A lower bound worked in full for PS at 2.3 Å, (3e, 4o)

The bond is stretched from 1.91 to 2.3 Å. H is the Coulomb Hamiltonian of 3 electrons in the 4 natural orbitals of a ²B₁ CASSCF/cc-pVDZ solution, with 14 inner orbitals (8 a₁, 3 b₁, 3 b₂) kept full.

Orbitals (C2v labels; main atomic weights; outer means beyond the valence shells):
1 (a₁): σ; S 3p 54%, P 3p 40%
2 (b₁): P 3pπ
3 (a₁): σ*; S 3p 45%, P 3p 43%
4 (b₂): partly outer π

With E_pq = Σ_σ a†_pσ a_qσ, and leaving out the constant energy of the nuclei and inner orbitals, H = Σ h_pq E_pq + ½ Σ (pq|rs)(E_pq E_rs − δ_qr E_ps). The integrals below, rounded to whole millihartrees (mEh), define this finite model, whose lower bounds say nothing about the continuum. Those not related to them by permutation symmetry are zero.
h₁₁ = −1137, h₂₂ = −961, h₃₃ = −817, h₄₄ = −579, h₁₃ = −53
(11|11) = 395, (22|22) = 402, (33|33) = 407, (44|44) = 416, (11|22) = 295, (11|33) = 392, (11|44) = 376, (22|33) = 315, (22|44) = 271, (33|44) = 372
(12|12) = 12, (13|13) = 113, (14|14) = 53, (23|23) = 15, (24|24) = 7, (34|34) = 26
(11|13) = −16, (12|23) = 11, (13|22) = 76, (13|33) = −5, (13|44) = −43, (14|34) = −5

Enclose its lowest doublet energy E by a trial state and a certificate short enough to check.

Energy bounds are rounded outwards (lower ones down, upper ones up), and floors on eigenvalues and the certificate's constant are rounded down. Gaps come from the printed energies.

The determinant Φ with occupations |2100⟩ has E₀ = 2h₁₁ + h₂₂ + (11|11) + 2(11|22) − (12|12) = −2262. These orthogonal functions have its spin:
E₃₁²Φ/2, with coupling to Φ (13|13) = 113, lies −2h₁₁ + 2h₃₃ − (11|11) + (33|33) − 2(11|22) + 2(22|33) + (12|12) − (23|23) = 689 above it
E₄₁²Φ/2, with coupling to Φ (14|14) = 53, lies −2h₁₁ + 2h₄₄ − (11|11) + (44|44) − 2(11|22) + 2(22|44) + (12|12) − (24|24) = 1094 above it
E₂₁E₃₂Φ, with squared norm 2 and coupling to Φ −h₁₃ − (11|13) + 2(12|23) − (13|22) = 15
On Φ and these, H − E₀ has the lower triangle [0; 113, 689; 53, 26, 1094; 15, −29, 5, 594]. The coefficients 1, −0.16, −0.04, −0.03 give E ≤ −2262 − 21.3102/1.029 ≤ −2282.70. Full CI, which is numerically exact, gives E ≤ −2283.027, so the correlation energy E₀ − E is 21.027 mEh.

On 3 electrons, H is a sum over pairs of K = (h + h′)/2 + v, where h and h′ act on the pair's two electrons and v is their repulsion. A doublet has on average 1.5 singlet and 1.5 triplet pairs. Each costs at least K's lowest eigenvalue for its spin (the D condition). The normalized pair 11 has 2×(−1137)/2 + 395 = −742.0, and 12 has (−1137 − 961)/2 + 295 ± 12. Here are K's blocks, as rounded lower triangles, each with a floor on its eigenvalues that was proved by exact elimination.
Singlet 11, 13, 22, 33, 44: [−742.0; −60.1, −472.0; 12.0, 15.6, −559.0; 113.0, −44.5, 15.0, −410.0; 53.0, −7.1, 7.0, 26.0, −163.0] ≥ −786.6
Singlet 12, 23: [−742.0; 60.5, −559.0] ≥ −760.2
Singlet 14, 34: [−429.0; −74.5, −300.0] ≥ −463.1
Singlet 24: −492.0
Triplet 12, 23: [−766.0; −38.5, −589.0] ≥ −774.1
Triplet 13: −698.0
Triplet 14, 34: [−535.0; −64.5, −352.0] ≥ −555.5
Triplet 24: −506.0
So E ≥ −1.5×786.6 − 1.5×774.1 ≥ −2341.1, a gap of 276% of the correlation energy.

Holes give the Q condition. The full shell has the Fock elements F₁₁ = −1137 + 395 + 2×295 − 12 + 2×392 − 113 + 2×376 − 53 = 1206, F₂₂ = −961 + 402 + 2×295 − 12 + 2×315 − 15 + 2×271 − 7 = 1169, F₃₃ = −817 + 407 + 2×392 − 113 + 2×315 − 15 + 2×372 − 26 = 1594, F₄₄ = −579 + 416 + 2×376 − 53 + 2×271 − 7 + 2×372 − 26 = 1789 and F₁₃ = −14, and the energy tr(h + F) = 2264. Its 5 holes have −F for h and the same repulsion, and form 4 singlet and 6 triplet pairs.
Singlet 11, 13, 22, 33, 44: [−208.0; −17.7, −195.0; 12.0, 15.6, −182.5; 113.0, −2.1, 15.0, −390.0; 53.0, −7.1, 7.0, 26.0, −478.5] ≥ −489.1
Singlet 12, 23: [−286.8; 90.5, −360.8] ≥ −421.6
Singlet 14, 34: [−319.8; −44.5, −447.8] ≥ −461.8
Singlet 24: −461.5
Triplet 12, 23: [−310.8; −68.5, −390.8] ≥ −430.2
Triplet 13: −421.0
Triplet 14, 34: [−425.8; −34.5, −499.8] ≥ −513.4
Triplet 24: −475.5
So E ≥ 2264 − 4×489.1 − 6×513.4 = −2772.8, a gap of 2329%.

Subtracting squares first does better. Let γ_pq = ⟨E_pq⟩ and Γ_pq,rs = Σ_στ ⟨a†_pσ a†_qτ a_sτ a_rσ⟩ = Γ_qp,sr = Γ_rs,pq in a real state, so that ⟨H⟩ = Σ h_pq γ_pq + ½ Σ (pr|qs) Γ_pq,rs. ‖B‖² is ⟨B†B⟩ summed over any spin components, P†_pq = a†_p↑a†_q↓ + a†_q↑a†_p↓ (one term if p = q), and σ_pq = a†_p σ a_q with Pauli's matrices.
s₁ = ‖σ₁₃ + 0.32σ₁₁ − 0.16σ₃₁ − 0.06σ₂₂‖² = 0.384γ₁₁ + 0.0108γ₂₂ + 3γ₃₃ + 1.92γ₁₃ − 0.3072Γ₁₁,₁₁ + 0.0384Γ₁₂,₁₂ + 0.0768Γ₁₂,₂₁ − 2.0512Γ₁₃,₁₃ − 1.0256Γ₁₃,₃₁ − 0.0108Γ₂₂,₂₂ − 1.6128Γ₁₁,₁₃ + 0.96Γ₁₁,₃₃ + 0.2016Γ₁₂,₂₃ + 0.1008Γ₁₂,₃₂
s₂ = ‖P†₁₁ + 0.16P†₃₃ + 0.08P†₂₂ + 0.05P†₄₄‖² = 1.0345 − γ₁₁ − 0.0064γ₂₂ − 0.0256γ₃₃ − 0.0025γ₄₄ + 0.5Γ₁₁,₁₁ + 0.0032Γ₂₂,₂₂ + 0.0128Γ₃₃,₃₃ + 0.00125Γ₄₄,₄₄ + 0.08Γ₁₁,₂₂ + 0.16Γ₁₁,₃₃ + 0.05Γ₁₁,₄₄ + 0.0128Γ₂₂,₃₃ + 0.004Γ₂₂,₄₄ + 0.008Γ₃₃,₄₄
s₃ = ‖σ₁₄ + 0.21σ₃₄ − 0.05σ₄₁‖² = 0.0075γ₁₁ + 3.1323γ₄₄ − 2.005Γ₁₄,₁₄ − 1.0025Γ₁₄,₄₁ − 0.0882Γ₃₄,₃₄ − 0.0441Γ₃₄,₄₃ + 0.3Γ₁₁,₄₄ + 0.063Γ₁₃,₄₄ − 0.84Γ₁₄,₃₄ − 0.42Γ₁₄,₄₃
s₄ = ‖σ₁₁ − 0.31σ₁₃ + 0.05σ₃₁ + 0.02σ₂₂‖² = 3.0075γ₁₁ + 0.0012γ₂₂ + 0.2883γ₃₃ − 1.86γ₁₃ − 3Γ₁₁,₁₁ − 0.04Γ₁₂,₁₂ − 0.08Γ₁₂,₂₁ − 0.1972Γ₁₃,₁₃ − 0.0986Γ₁₃,₃₁ − 0.0012Γ₂₂,₂₂ + 1.56Γ₁₁,₁₃ + 0.093Γ₁₁,₃₃ + 0.0208Γ₁₂,₂₃ + 0.0104Γ₁₂,₃₂

In ⟨H⟩ − 91.9s₁ − 114.6s₂ − 119.3s₃ − 2.1s₄, these coefficients change:
constant: −1.0345×114.6 ≥ −118.56
γ₁₁: −1137 − 0.384×91.9 + 114.6 − 0.0075×119.3 − 3.0075×2.1 ≈ −1064.9
γ₂₂: −961 − 0.0108×91.9 + 0.0064×114.6 − 0.0012×2.1 ≈ −961.26
γ₃₃: −817 − 3×91.9 + 0.0256×114.6 − 0.2883×2.1 ≈ −1090.37
γ₄₄: −579 + 0.0025×114.6 − 3.1323×119.3 ≈ −952.4
γ₁₃: −106 − 1.92×91.9 + 1.86×2.1 ≈ −278.54
Γ₁₁,₁₁: 197.5 + 0.3072×91.9 − 0.5×114.6 + 3×2.1 ≈ 174.73
Γ₁₂,₁₂: 295 − 0.0384×91.9 + 0.04×2.1 ≈ 291.56
Γ₁₂,₂₁: 12 − 0.0768×91.9 + 0.08×2.1 ≈ 5.11
Γ₁₃,₁₃: 392 + 2.0512×91.9 + 0.1972×2.1 ≈ 580.92
Γ₁₃,₃₁: 113 + 1.0256×91.9 + 0.0986×2.1 ≈ 207.46
Γ₁₄,₁₄: 376 + 2.005×119.3 ≈ 615.2
Γ₁₄,₄₁: 53 + 1.0025×119.3 ≈ 172.6
Γ₂₂,₂₂: 201 + 0.0108×91.9 − 0.0032×114.6 + 0.0012×2.1 ≈ 201.63
Γ₃₃,₃₃: 203.5 − 0.0128×114.6 ≈ 202.03
Γ₃₄,₃₄: 372 + 0.0882×119.3 ≈ 382.52
Γ₃₄,₄₃: 26 + 0.0441×119.3 ≈ 31.26
Γ₄₄,₄₄: 208 − 0.00125×114.6 ≈ 207.86
Γ₁₁,₁₃: −32 + 1.6128×91.9 − 1.56×2.1 ≈ 112.94
Γ₁₁,₂₂: 12 − 0.08×114.6 ≈ 2.83
Γ₁₁,₃₃: 113 − 0.96×91.9 − 0.16×114.6 − 0.093×2.1 ≈ 6.24
Γ₁₁,₄₄: 53 − 0.05×114.6 − 0.3×119.3 = 11.48
Γ₁₂,₂₃: 22 − 0.2016×91.9 − 0.0208×2.1 ≈ 3.43
Γ₁₂,₃₂: 152 − 0.1008×91.9 − 0.0104×2.1 ≈ 142.71
Γ₁₃,₄₄: −10 − 0.063×119.3 ≈ −17.52
Γ₁₄,₃₄: −86 + 0.84×119.3 ≈ 14.21
Γ₁₄,₄₃: −10 + 0.42×119.3 ≈ 40.11
Γ₂₂,₃₃: 15 − 0.0128×114.6 ≈ 13.53
Γ₂₂,₄₄: 7 − 0.004×114.6 ≈ 6.54
Γ₃₃,₄₄: 26 − 0.008×114.6 ≈ 25.08
Sharing each, unrounded, among its equal moments gives new integrals, and a new K.
Singlet 11, 13, 22, 33, 44: [−715.44; −18.62, −289.26; 2.83, 15.56, −558.00; 6.24, −105.55, 13.53, −686.31; 11.48, −12.39, 6.54, 25.08, −536.68] ≥ −716.98
Singlet 12, 23: [−716.42; 3.44, −695.82] ≥ −716.98
Singlet 14, 34: [−220.85; −42.48, −607.60] ≥ −612.22
Singlet 24: at least −678.83
Triplet 12, 23: [−726.64; −0.01, −725.82] ≥ −726.65
Triplet 13: at least −704.18
Triplet 14, 34: [−566.05; −82.58, −670.12] ≥ −715.70
Triplet 24: at least −692.83
So E ≥ −118.56 − 1.5×716.98 − 1.5×726.65 ≥ −2284.01, a gap of 4.7%, and with the short trial state −2284.01 ≤ E ≤ −2282.70.

What each square buys, with the weights optimized afresh each time:
square | E ≥ with those up to it | E ≥ with all but it
s₁ | −2308.2 | −2331.4
s₂ | −2286.1 | −2308.2
s₃ | −2285.1 | −2285.4
s₄ | −2284.0 | −2285.1

A semidefinite program over all squares of aa, a†a† and a†a (DQG) certifies −2283.430 (a gap of 1.9%, in 0.07 s). Adding T1 and T2′, the sums of two squares of cubic operators whose three-electron terms cancel, gives −2283.028 (exact but for rounding).